Weighted clusters for the spin-1/2 XXZ model on the J₁–J₂ body-centred cubic lattice, J = (−1, −0.4), Δ = −2

Spins 1/2 sit on the infinite J₁–J₂ body-centred cubic lattice. Its 3D cell has one site (A), and A(1,0,0) is A shifted by (1,0,0) cells. Each cell's seven bonds form two symmetry classes:
class 1, J₁ = −1: A–A(1,0,0), A–A(0,1,0), A–A(0,0,1), A–A(1,1,1) (first neighbours, making a connected net)
class 2, J₂ = −0.4: A–A(1,1,0), A–A(1,0,1), A–A(0,1,1) (second neighbours, making separate nets)
H = Σ J (SˣᵢSˣⱼ + SʸᵢSʸⱼ + Δ SᶻᵢSᶻⱼ) counts each bond once, with Δ = −2 and ħ = 1. Bound the ground-state energy per site, e.

Bounds are rounded outwards (lower ones down, upper ones up). Gaps and percentages come from the printed numbers.

Let t₁, t₂ be the means of ⟨SˣSˣ + SʸSʸ⟩ over each class and z₁, z₂ those of ⟨SᶻSᶻ⟩ over each class. Then e = −4t₁ − 1.2 t₂ + 8z₁ + 2.4 z₂. One bond splits by its total Sᶻ, with levels −1, 0, 0.5 in class 1; −0.4, 0, 0.2 in class 2. Term by term, e ≥ −4 × 1 − 3 × 0.4 = −5.2000.

Any state bounds e from above. These repeat a unit along the given cell vectors, perhaps with commuting or disjoint gates on top, so that interval arithmetic can evaluate them on the infinite lattice.
optimized unit | repeated by | e ≤
two unentangled spins | (1,1,0) (1,0,1) (0,1,1) | −1.4 + 10⁻⁶
two spins with 14 commuting gates exp(−iθSᶻSᶻ), one a bond, in local axes | (1,1,0) (1,0,1) (0,1,1) | −1.5160
one 16-site cluster | (2,2,0) (2,0,2) (0,2,2) | −1.4558
one 16-site cluster joined by four 4-site gates | (2,2,0) (2,0,2) (0,2,2) | −1.4836

For Anderson's cluster bound, spread one cell's total couplings, −4 for t₁, −1.2 for t₂, 8 for z₁ and 2.4 for z₂, over the matching terms in a cluster, to make an operator W. Averaged over its symmetry copies, ⟨W⟩ = e in the ground state, so e ≥ λ for its lowest eigenvalue λ. The weights can be tuned, and other terms added with weights that cancel over equivalent places, since neither changes that average. These are six of 50 clusters tried with tuned weights, each the best trade-off of bound and simplicity in its size range, except IV, picked as a weaker contrast:
I, A with four of its 14 neighbours: A, A(−1,0,0), A(0,1,0), A(0,0,1), A(−1,−1,−1)
II, a triangle with four of its 25 neighbours: A, A(1,0,0), A(0,0,−1), A(0,1,0), A(0,−1,0), A(1,1,1), A(−1,−1,−1)
III, a triangle with six of its 25 neighbours: A, A(1,0,0), A(0,0,−1), A(1,1,0), A(0,−1,−1), A(0,1,0), A(0,−1,0), A(1,1,1), A(−1,−1,−1)
IV, A with eight of its 14 neighbours: A, A(1,0,0), A(−1,0,0), A(0,1,0), A(0,−1,0), A(0,0,1), A(0,0,−1), A(1,1,1), A(−1,−1,−1)
V, A with eleven of its 14 neighbours: A, A(−1,0,0), A(1,0,0), A(0,−1,0), A(0,0,−1), A(1,1,1), A(0,1,0), A(0,0,1), A(−1,−1,−1), A(−1,−1,0), A(−1,0,−1), A(0,1,1)
VI, a triangle with eleven of its 25 neighbours: A, A(1,0,0), A(0,0,−1), A(1,0,−1), A(1,0,1), A(−1,0,−1), A(−1,0,0), A(0,0,1), A(0,1,0), A(0,−1,0), A(1,1,1), A(−1,−1,−1), A(−1,−1,0), A(0,1,1)

The table has certified lower bounds on e, with the number of free weights in brackets. The gap is from a row's best bound to the best trial state's energy, relative to that energy's magnitude, 1.5160.
cluster | sites | bonds by class | equal weights | tuned weights | added pair terms | added four-site terms | gap | seconds
I | 5 | 4+3 | −2.3866 | −2.2238 (2) | none free | none free | 47% | 0.1
II | 7 | 6+7 | −2.0083 | −1.9831 (6) | −1.9830 (8) | −1.9830 (60) | 31% | 0.7
III | 9 | 14+9 | −1.9751 | −1.8077 (12) | −1.8075 (16) | −1.8006 (182) | 19% | 6
IV | 9 | 8+12 | −1.8485 | none free | none free | none free | 22% | 0.4
V | 12 | 20+15 | −1.9284 | −1.6869 (18) | −1.6858 (32) | not run | 11% | 3
VI | 14 | 26+16 | −1.9177 | −1.6805 (28) | −1.6775 (54) | not run | 11% | 55
On VI, tuned weights close 59% of the gap from −1.9177 and added pair terms 0.75%.

Number the sites of III from 1 to 9. Each row's terms share its weight evenly.
for | terms | equal weight | mean in a ground state of that W | tuned weight
t₁ | 1–2, 1–3 | −4/7 | 0.256 | −1.44
t₁ | 1–6, 1–7, 1–8, 1–9 | −8/7 | 0.262 | −3.267
t₁ | 2–4, 2–5, 3–4, 3–5 | −8/7 | 0.268 | 0.34
t₁ | 4–6, 4–8, 5–7, 5–9 | −8/7 | 0.298 | 0.367
t₂ | 1–4, 1–5 | −4/15 | 0.196 | −1.175
t₂ | 2–3 | −2/15 | 0.244 | −0.528
t₂ | 2–7, 2–8, 3–6, 3–9 | −8/15 | 0.247 | −0.272
t₂ | 6–8, 7–9 | −4/15 | 0.266 | 0.775
z₁ | 1–2, 1–3 | 8/7 | −0.056 | 2.475
z₁ | 1–6, 1–7, 1–8, 1–9 | 16/7 | −0.064 | 4.166
z₁ | 2–4, 2–5, 3–4, 3–5 | 16/7 | −0.075 | 0.738
z₁ | 4–6, 4–8, 5–7, 5–9 | 16/7 | −0.086 | 0.621
z₂ | 1–4, 1–5 | 8/15 | 0.034 | 1.406
z₂ | 2–3 | 4/15 | −0.006 | −0.294
z₂ | 2–7, 2–8, 3–6, 3–9 | 16/15 | −0.018 | 0.346
z₂ | 6–8, 7–9 | 8/15 | −0.022 | 0.942
Equal weights let z₁ be −0.086 on 4–6 but −0.056 on the equivalent 1–2. Tuning gives these two terms the weights 0.16 and 1.2, and both means become −0.071 in a mixture of the tuned W's lowest states. For total Sᶻ = 1/2, 3/2, 5/2, 7/2, 9/2, W's lowest levels are −1.8076, −1.8077, −1.7784, −1.7291, 2.6000. With these rounded weights, interval Cholesky factorization proves W ≥ −1.8077, so e ≥ −1.8077.

The best lower bound is the table's entry for VI with added pair terms, whose certificate isn't printed. So −1.6775 ≤ e ≤ −1.5160, which is 0.1160 to 0.2775 below the unentangled state's −1.4.
uncertified mean | optimum of cluster VI | best trial state | difference × coefficient in e
t₁ | 0.2225 | 0.0542 | 0.6732
t₂ | 0.1892 | 0.0118 | 0.2129
z₁ | −0.0874 | −0.2283 | −1.1272
z₂ | 0.0577 | 0.2256 | 0.4030
The last column adds up to 0.1619, which differs from cluster VI's gap of 0.1615 as its optimum's means are only approximate.

Retuning cluster V, without added terms, at other values of Δ gives these bounds, beside its uncertified means:
Δ | e ≥ | t₁ | t₂ | z₁ | z₂
−3.5 | −2.5308 | 0.04 | 0.01 | −0.24 | 0.24
−3 | −2.2027 | 0.06 | 0.02 | −0.23 | 0.22
−2.5 | −1.8965 | 0.10 | 0.06 | −0.20 | 0.19
−1.5 | −1.5977 | 0.27 | 0.27 | −0.03 | −0.02
−1 | −1.5377 | 0.27 | 0.27 | −0.02 | −0.02
0 | −1.4185 | 0.27 | 0.27 | −0.02 | −0.02
Used as a trial state at another Δ, the original ground state has energy e + (−4z₁ − 1.2 z₂)(Δ + 2), which can't be below that row's bound. Since e ≤ −1.5160, Δ = 0 gives 4z₁ + 1.2 z₂ ≤ (−1.4185 + 1.5160)/(−2) ≤ −0.048 and Δ = −3.5 gives 4z₁ + 1.2 z₂ ≥ (−2.5308 + 1.5160)/1.5 ≥ −0.677.